4-state Potts model on the spinel cation lattice, with J₁, J₂, J₃ and J₄

The infinite spinel cation lattice has sites (1,1,−3), (3,−1,−1) of type A and (0,0,0), (2,2,0), (2,0,2), (0,2,2) of type B, repeated with periods (4,4,0), (4,0,4) and (0,4,4), with metric R² = x² + y² + z². Each site has one of 4 colours s, and H = Σ J δ(sᵢ, sⱼ), counting each pair once, with couplings labelled by symmetry class.

class | R² | example | pairs per site
1 | 8 | (0,0,0) to (2,2,0), B–B | 2
2 | 11 | (−3,1,1) to (0,0,0), A–B | 4
3 | 12 | (−1,3,−1) to (−3,1,1), A–A | 2/3
4 | 24 | (0,0,0) to (4,−2,2), B–B | 4

Bound the ground-state energy per site, E₀, for (J₁, J₂, J₃, J₄) = (3, −1, −1, 1), (−10, 4, 7, 6), (−12, 6, 8, 5) and (10, 3, −2, −1).

With spatial averages P = ⟨δ(sᵢ, sⱼ)⟩, the energy per site is E = 2J₁P₁ + 4J₂P₂ + (2/3)J₃P₃ + 4J₄P₄. An inequality that holds in every state of a small cluster can be averaged over all the cluster's symmetry images. That makes it a linear constraint on these moments in any configuration, periodic or not. Below, a, b, c, … are the values on a cluster's sites, in order, and brackets give the classes of their pairs. Each step adds a constraint that the last optimum violates, and minimizes E again. The steps were picked from a wider search, with the final certificate known.

For (3, −1, −1, 1), E = 6P₁ − 4P₂ − (2/3)P₃ + 4P₄. Term by term, E ≥ −14/3 at the moments (P₁, P₂, P₃, P₄) = (0, 1, 1, 0).
On the triangle a (0,0,0), b (−3,1,1), c (−2,4,2) [ab, bc in class 2; ac in 4], weights 1, −1, 1 give ⟨Σ N²⟩ = 3 − 4P₂ + 2P₄ ≥ 1, or L₁ = 1 − 2P₂ + P₄ ≥ 0. Here N is the total weight of the sites of one colour, and 4 integers with a given sum have the least Σ N² when as equal as possible. It was −1 at the last optimum; now linear programming gives E ≥ −8/3 at (0, 1/2, 1, 0).
On the tetrahedron a (−4,2,−2), b (0,0,0), c (−3,1,1), d (−2,4,2) [ac, bc, cd in 2; ab, ad, bd in 4], weights 1, 1, −1, 1 give ⟨Σ N²⟩ = 4 − 6P₂ + 6P₄ ≥ 1+1, or L₂ = 1 − 3P₂ + 3P₄ ≥ 0. It was −1/2; now E ≥ −2 at (0, 2/3, 1, 1/3).
On a (0,−2,−2), b (3,−1,−1), c (0,0,0), d (2,2,0), e (2,0,2) [ac, cd, ce, de in 1; ab, bc, bd, be in 2; ad, ae in 4], weights 1, −1, 1, 1, 1 give ⟨Σ N²⟩ = 5 + 8P₁ − 8P₂ + 4P₄ ≥ 1+1+1, or L₃ = 1 + 4P₁ − 4P₂ + 2P₄ ≥ 0. It was −1; now E ≥ −5/3 at (0, 1/4, 1, 0).
The certificate is E + 5/3 = L₃ + 2P₁ + (2/3)(1 − P₃) + 2P₄, in which no term is negative. From above, a search of periodic cells suggests colour 1 at (0,0,0); colour 2 at (2,0,2); colour 3 at (2,2,0); otherwise colour 4, with periods (4,4,0), (4,0,4), (0,4,4) (6-site cell). Per cell 0 of 12, 6 of 24, 4 of 4 and 0 of 24 pairs are alike, which matches the optimum, so E₀ = −5/3.
Relative to the ordering energy (a uniformly random configuration’s energy minus this one’s), 4/3 + 5/3 = 3, the gap went 100%, 33%, 11%, 0, and dropping one constraint reopens it to 11% (L₃). For general couplings the multipliers are −J₂ on L₃, 2J₁ + 4J₂ on P₁, −2J₃/3 on (1 − P₃) and 2J₂ + 4J₄ on P₄. Varying J₂ alone, the proof holds for −3/2 ≤ J₂ ≤ 0.

For (−10, 4, 7, 6), E = −20P₁ + 16P₂ + (14/3)P₃ + 24P₄. With L₁ to L₃, E ≥ −20 at (1, 0, 0, 0).
On (−2,−2,0), (0,0,0), (2,0,2) [ab, bc in 1; ac in 4], weights 1, −1, 1 give ⟨Σ N²⟩ = 3 − 4P₁ + 2P₄ ≥ 1, or L₄ = 1 − 2P₁ + P₄ ≥ 0. It was −1; now E ≥ −10 at (1/2, 0, 0, 0).
On a (−4,2,−2), b (−1,3,−1), c (0,0,0), d (−3,1,1), e (−2,4,2) [ab, ad, bc, be, cd, de in 2; bd in 3; ac, ae, ce in 4], unit weights give ⟨Σ N²⟩ = 5 + 12P₂ + 2P₃ + 6P₄ ≥ 4+1+1+1, or L₅ = −1 + 6P₂ + P₃ + 3P₄ ≥ 0. It was −1; now E ≥ −22/3 at (1/2, 1/6, 0, 0).
The certificate is E + 22/3 = 10L₄ + (8/3)L₅ + 2P₃ + 6P₄. Take colour 1 at (−2,−2,0), (4,4,0), (4,−2,2), (−2,4,2), (1,1,5); colour 2 at (0,0,0), (2,2,0), (2,0,2), (0,2,2), (5,5,5); colour 3 at (0,−2,−2), (2,4,−2), (5,1,1), (1,5,1), (2,−2,4), (0,4,4); otherwise colour 4, with periods (8,0,0), (0,8,0), (0,0,8) (24-site cell). Per cell 24 of 48, 16 of 96, 0 of 16 and 0 of 96 pairs are alike, which matches the optimum, so E₀ = −22/3.
Relative to the ordering energy, 37/6 + 22/3 = 27/2, the gap went 94%, 20%, 0, and dropping one constraint reopens it to 74% (L₄) or 20% (L₅). In this structure (1,5,1) and its periodic copies can each change at no cost, and no two share a term, so the residual entropy is at least (1/24) ln 3 per site.

For (−12, 6, 8, 5), E = −24P₁ + 24P₂ + (16/3)P₃ + 20P₄. With L₁ to L₅, E ≥ −28/3 at (2/3, 0, 0, 1/3).
The certificate is E + 28/3 = 12L₄ + (8/3)L₅ + 8P₂ + (8/3)P₃. Take colour 1 where y ≡ 1, 5 mod 8; colour 2 for 3, 7; colour 3 for 0, 6; otherwise colour 4 (12-site cell). Per cell 16 of 24, 0 of 48, 0 of 8 and 16 of 48 pairs are alike, which matches the optimum, so E₀ = −28/3.
Relative to the ordering energy, 19/3 + 28/3 = 47/3, dropping one constraint reopens the gap to 68% (L₄) or 17% (L₅). As P₄ = 1/3 + (1/3)L₅ − 2P₂ − (1/3)P₃, any configuration within ε of E₀ has 1/3 − (1/4)ε ≤ P₄ ≤ 1/3 + (1/8)ε.

For (10, 3, −2, −1), E = 20P₁ + 12P₂ − (4/3)P₃ − 4P₄. With L₁ to L₅, E ≥ −16/3 at (0, 0, 1, 1).
On (0,0,0), (2,2,0), (4,−2,2) [ab in 1; ac, bc in 4], weights 1, 1, −1 give ⟨Σ N²⟩ = 3 + 2P₁ − 4P₄ ≥ 1, or L₆ = 1 + P₁ − 2P₄ ≥ 0. It was −1; now E ≥ −10/3 at (0, 0, 1, 1/2).
On (3,−1,−1), (0,0,0), (3,3,3) [ab in 2; bc in a further class 5′, with R² = 27; ac in a further class 6, with R² = 32], weights 1, 1, −1 give ⟨Σ N²⟩ = 3 + 2P₂ − 2P₅′ − 2P₆ ≥ 1, or 1 + P₂ − P₅′ − P₆ ≥ 0. On a (3,−1,−1), b (0,0,0), c (2,2,0), d (2,0,2), e (0,2,2) [bc, bd, be, cd, ce, de in 1; ab, ac, ad in 2; ae in 5′], unit weights give ⟨Σ N²⟩ = 5 + 12P₁ + 6P₂ + 2P₅′ ≥ 4+1+1+1, or −1 + 6P₁ + 3P₂ + P₅′ ≥ 0. On the centred tetrahedron a (5,−3,−3), b (1,1,−3), c (3,−1,−1), d (1,−3,1), e (5,1,1) [ac, bc, cd, ce in 3; ab, ad, ae, bd, be, de in 6], weights 1, 1, −2, 1, 1 give ⟨Σ N²⟩ = 8 − 16P₃ + 12P₆ ≥ 1+1, or 3 − 8P₃ + 6P₆ ≥ 0. Adding these three with weights 6, 6 and 1 cancels P₅′ and P₆ and leaves L₇ = 3 + 36P₁ + 24P₂ − 8P₃ ≥ 0. It was −5; now E ≥ −5/2 at (0, 0, 3/8, 1/2).
On the tetrahedron a (6,−2,0), b (0,0,0), c (1,−3,1), d (2,0,2) [bd in 1; bc, cd in 2; ad in 4; ac in a further class 5, with R² = 27; ab in a further class 7, with R² = 40], weights −1, 1, 1, 1 give ⟨Σ N²⟩ = 4 + 2P₁ + 4P₂ − 2P₄ − 2P₅ − 2P₇ ≥ 1+1, or 1 + P₁ + 2P₂ − P₄ − P₅ − P₇ ≥ 0. On a (0,0,0), b (2,2,0), c (−3,1,1), d (2,0,2), e (0,2,2) [ab, ad, ae, bd, be, de in 1; ac, ce in 2; bc, cd in 5], unit weights give ⟨Σ N²⟩ = 5 + 12P₁ + 4P₂ + 4P₅ ≥ 4+1+1+1, or −1 + 6P₁ + 2P₂ + 2P₅ ≥ 0. On a (0,0,0), b (−6,2,0), c (−3,1,1), d (−6,0,2), e (0,2,2) [ae, bd in 1; ac, bc, cd, ce in 2; ab, ad, be, de in 7], unit weights give ⟨Σ N²⟩ = 5 + 4P₁ + 8P₂ + 8P₇ ≥ 4+1+1+1, or −1 + 2P₁ + 4P₂ + 4P₇ ≥ 0. Adding these three with weights 4, 2 and 1 cancels P₅ and P₇ and leaves L₈ = 1 + 18P₁ + 16P₂ − 4P₄ ≥ 0. It was −1; now E ≥ −2 at (0, 1/16, 9/16, 1/2).
On a (−2,−2,0), b (0,0,0), c (2,2,0), d (4,−2,2) [ab, bc in 1; bd, cd in 4; ac in a further class 6″, with R² = 32; ad in 7], weights 1, 1, 1, −1 give ⟨Σ N²⟩ = 4 + 4P₁ − 4P₄ + 2P₆″ − 2P₇ ≥ 1+1, or 1 + 2P₁ − 2P₄ + P₆″ − P₇ ≥ 0. On a (4,2,−2), b (0,0,0), c (4,4,0), d (2,0,2), e (0,2,2) [ac, bd, be, de in 1; ab, ad, cd, ce in 4; ae, bc in 6″], weights −1, 1, −1, 1, 1 give ⟨Σ N²⟩ = 5 + 8P₁ − 8P₄ − 4P₆″ ≥ 1, or 1 + 2P₁ − 2P₄ − P₆″ ≥ 0. On a (0,0,0), b (−6,2,0), c (−3,1,1), d (−6,0,2), e (0,2,2) [ae, bd in 1; ac, bc, cd, ce in 2; ab, ad, be, de in 7], unit weights give ⟨Σ N²⟩ = 5 + 4P₁ + 8P₂ + 8P₇ ≥ 4+1+1+1, or −1 + 2P₁ + 4P₂ + 4P₇ ≥ 0. Adding these three with weights 4, 4 and 1 cancels P₆″ and P₇ and leaves L₉ = 7 + 18P₁ + 4P₂ − 16P₄ ≥ 0. It was −3/4; now E ≥ −19/10 at (0, 1/20, 21/40, 9/20).
The certificate is E + 19/10 = (1/6)L₇ + (7/15)L₈ + (2/15)L₉ + (16/5)P₁. Take colour 1 where 5x + z ≡ 0, 8, 16 mod 24; colour 2 for 2, 14, 20; colour 3 for 6, 12, 18; otherwise colour 4 (36-site cell). Per cell 0 of 72, 12 of 144, 12 of 24 and 60 of 144 pairs are alike, and the moments are (0, 1/12, 1/2, 5/12), so −19/10 ≤ E₀ ≤ −4/3. The gap, (1/6)·1 + (7/15)·(2/3) + (2/15)·(2/3) = 17/30, comes from L₇ = 1, L₈ = 2/3 and L₉ = 2/3. The search did not close it.
Relative to the ordering energy, 20/3 + 4/3 = 8, the gap went 50%, 25%, 15%, 8.3%, 7.1%, and dropping one constraint widens it to 15% (L₇), 11% (L₈) or 8.3% (L₉). The simpler choice of colour 1 at (0,0,0), (−6,0,2), (0,4,4); colour 2 at (3,−1,−1), (−2,−2,0), (5,1,1), (0,2,2), (0,0,8); colour 3 at (0,2,−6), (−6,2,0), (1,5,1), (2,0,2), (3,3,3); otherwise colour 4, with periods (4,0,4), (0,8,0), (−4,4,8) (18-site cell) has moments (0, 1/12, 1/2, 7/18), so the certificate's nonzero terms are L₇ = 1, L₈ = 7/9 and L₉ = 10/9, and it lies (1/6)·1 + (7/15)·(7/9) + (2/15)·(10/9) = 61/90 above the lower bound.

The searches whose results were kept took 0.9 s.